Diamagnetism and the Landau bound combined

(a) A particle in the plane has H = Π² + V, where Π = p − A and ħ = 2m = 1. The field curl A is B = 8r² − 1/2, and V = r⁶/2. Enclose its lowest energy E₀ over all angular momenta.
(b) As in (a), with B = 8r² − 2.

Bounds are rounded outwards (lower ones down, upper ones up). Gaps and percentages come from the rounded numbers as printed.

(a) As [Π₁, Π₂] = iB, Π² − B is a square. By the diamagnetic inequality also Π² ≥ div W − W² for any radial field W, with div W = W′ + W/r. Mixing them in shares θ and 1 − θ gives H ≥ U = V + θB + (1 − θ)(div W − W²).

θ = 1 has U = r⁶/2 + 8r² − 1/2, and so E₀ ≥ −1/2 = −0.5.

θ = 0 with W = r³/2 + r has
  U = r⁶/2 + (−r⁶/4 − r⁴ + r² + 2) = r⁶/4 − r⁴ + r² + 2
  U − 2 = r⁶/4 − r⁴ + r² = (1/4)r²(r² − 2)² ≥ 0
so E₀ ≥ 2.

θ = 1/3 with W = r³/5 + 11r/5 has
  U = r⁶/2 + (1/3)(8r² − 1/2) + (2/3)(−r⁶/25 − 22r⁴/25 − 101r²/25 + 22/5) = 71r⁶/150 − 44r⁴/75 − 2r²/75 + 83/30
  U − 31/12 = 71r⁶/150 − 44r⁴/75 − 2r²/75 + 11/60 = (71/150)r²(r² − 1)² + (9/25)(r² − 25/36)² + 7/720 ≥ 0
so E₀ ≥ 31/12 > 2.583.

Upper bound. Take A azimuthal, of size 2r³ − r/4. Radial states see the potential 9r⁶/2 − r⁴ + r²/16. Take ψ = (1 + 3r²/2)φ with φ = e^(−9r²/4), so that ψ′/φ = −27r³/4 − 3r/2. Averaging over the normalized φ², ⟨rⁿ⁺²⟩/⟨rⁿ⟩ = (n + 2)/9, so ⟨r²⟩ = 2/9, ⟨r⁴⟩ = 8/81, ⟨r⁶⟩ = 16/243, ⟨r⁸⟩ = 128/2187 and ⟨r¹⁰⟩ = 1280/19683. Then
  norm = ⟨9r⁴/4 + 3r² + 1⟩ = 2/9 + 2/3 + 1 = 17/9
  kinetic = ⟨729r⁶/16 + 81r⁴/4 + 9r²/4⟩ = 3 + 2 + 1/2 = 11/2
  potential = ⟨81r¹⁰/8 + 45r⁸/4 + 105r⁶/64 − 13r⁴/16 + r²/16⟩ = 160/243 + 160/243 + 35/324 − 13/162 + 1/72 = 2641/1944
and E₀ ≤ (11/2 + 2641/1944)/(17/9) = 13333/3672 < 3.631.

So 2.583 ≤ E₀ ≤ 3.631, a gap of 30% of ⟨Π²⟩ (3.45). Numerically (uncertified) E₀ ≈ 3.5745. On the same scale the lower bounds −0.500, 2.000 and 2.583 miss it by 118%, 46% and 29%, and the upper by 1.6%.

(b) θ = 1 has U = r⁶/2 + 8r² − 2, and so E₀ ≥ −2.

θ = 0 with W = r³/2 + r has
  U = r⁶/2 + (−r⁶/4 − r⁴ + r² + 2) = r⁶/4 − r⁴ + r² + 2
  U − 2 = r⁶/4 − r⁴ + r² = (1/4)r²(r² − 2)² ≥ 0
so E₀ ≥ 2.

θ = 1/4 with W = 2r³/5 + 9r/5 has
  U = r⁶/2 + (1/4)(8r² − 2) + (3/4)(−4r⁶/25 − 36r⁴/25 − 41r²/25 + 18/5) = 19r⁶/50 − 27r⁴/25 + 77r²/100 + 11/5
  U − 11/5 = 19r⁶/50 − 27r⁴/25 + 77r²/100 = (19/50)r²(r² − 27/19)² + r²/380 ≥ 0
so E₀ ≥ 11/5 = 2.2.

Upper bound. Take A azimuthal, of size 2r³ − r. Radial states see the potential 9r⁶/2 − 4r⁴ + r². Take ψ = (1 + 2r²)φ with φ = e^(−2r²), so that ψ′/φ = −8r³. Averaging over the normalized φ², ⟨rⁿ⁺²⟩/⟨rⁿ⟩ = (n + 2)/8, so ⟨r²⟩ = 1/4, ⟨r⁴⟩ = 1/8, ⟨r⁶⟩ = 3/32, ⟨r⁸⟩ = 3/32 and ⟨r¹⁰⟩ = 15/128. Then
  norm = ⟨4r⁴ + 4r² + 1⟩ = 1/2 + 1 + 1 = 5/2
  kinetic = ⟨64r⁶⟩ = 6
  potential = ⟨18r¹⁰ + 2r⁸ − 15r⁶/2 + r²⟩ = 135/64 + 3/16 − 45/64 + 1/4 = 59/32
and E₀ ≤ (6 + 59/32)/(5/2) = 251/80 < 3.14.

So 2.20 ≤ E₀ ≤ 3.14, a gap of 32% of ⟨Π²⟩ (2.90). Numerically (uncertified) E₀ ≈ 3.072. On the same scale the lower bounds −2.00, 2.00 and 2.20 miss it by 175%, 37% and 30%, and the upper by 2.3%.